Onsager's bound for 24 line charges in a round harmonic trap

24 classical line charges (or point vortices) move in a plane, each of charge q = 1. A pair at distance r has the energy −qq′ ln r, and the trap gives each particle ρ²/2, where ρ is its distance from the centre. Enclose the lowest energy E₀.

Bounds are rounded outwards (lower ones down, upper ones up). Gaps come from the printed bounds.

Onsager's idea is to smear each charge over a disc of radius a. By Newton's theorem that can only lower the repulsions, and it adds the self-energy q²(1/8 − ½ ln a). The result is a charged fluid, whose energy is convex in its density, so it can't lie below the fluid's equilibrium.

The fluid. A layer that encloses the charge y balances at ρ² = y, and adds (y/2)(1 − ln y) per unit charge, whose integral is y²(3/8 − ¼ ln y). Here y runs from 0 to 24, so ρ runs from 0 to 4.899 and the energy is −241.640.

Smearing also raises a particle's trap energy by (1/4)qa². The two costs are least at a² = q, when the disc has the fluid's density, and then total q²(3/8 − ½ ln a). So a = 1, and with the unrounded a each particle costs 0.375. Subtracting 9.000 gives E₀ ≥ −250.640.

The best of 300 numerical descents gives −250.640 ≤ E₀ ≤ −250.474. Its particles lie at these ρ:
fluid | crystal | 2a | median distance to the nearest particle
0.00–4.90 | 2 at 0.77, 8 at 2.14–2.50, 14 at 4.00–4.17 | 2.00 | 1.71

Overlapping discs account for 16.5% of the gap (uncertified, from unrounded values): 43 pairs within 2.00, the closest at 1.54. The rest is the smeared crystal's energy above the fluid's. Relative to Σq² = 24, the gap is 0.69%. Other shapes, each at its best size, do no better:
smearing | lower bound | gap
hollow rings | −251.80 | 5.5%
Gaussian clouds | −251.104 | 2.6%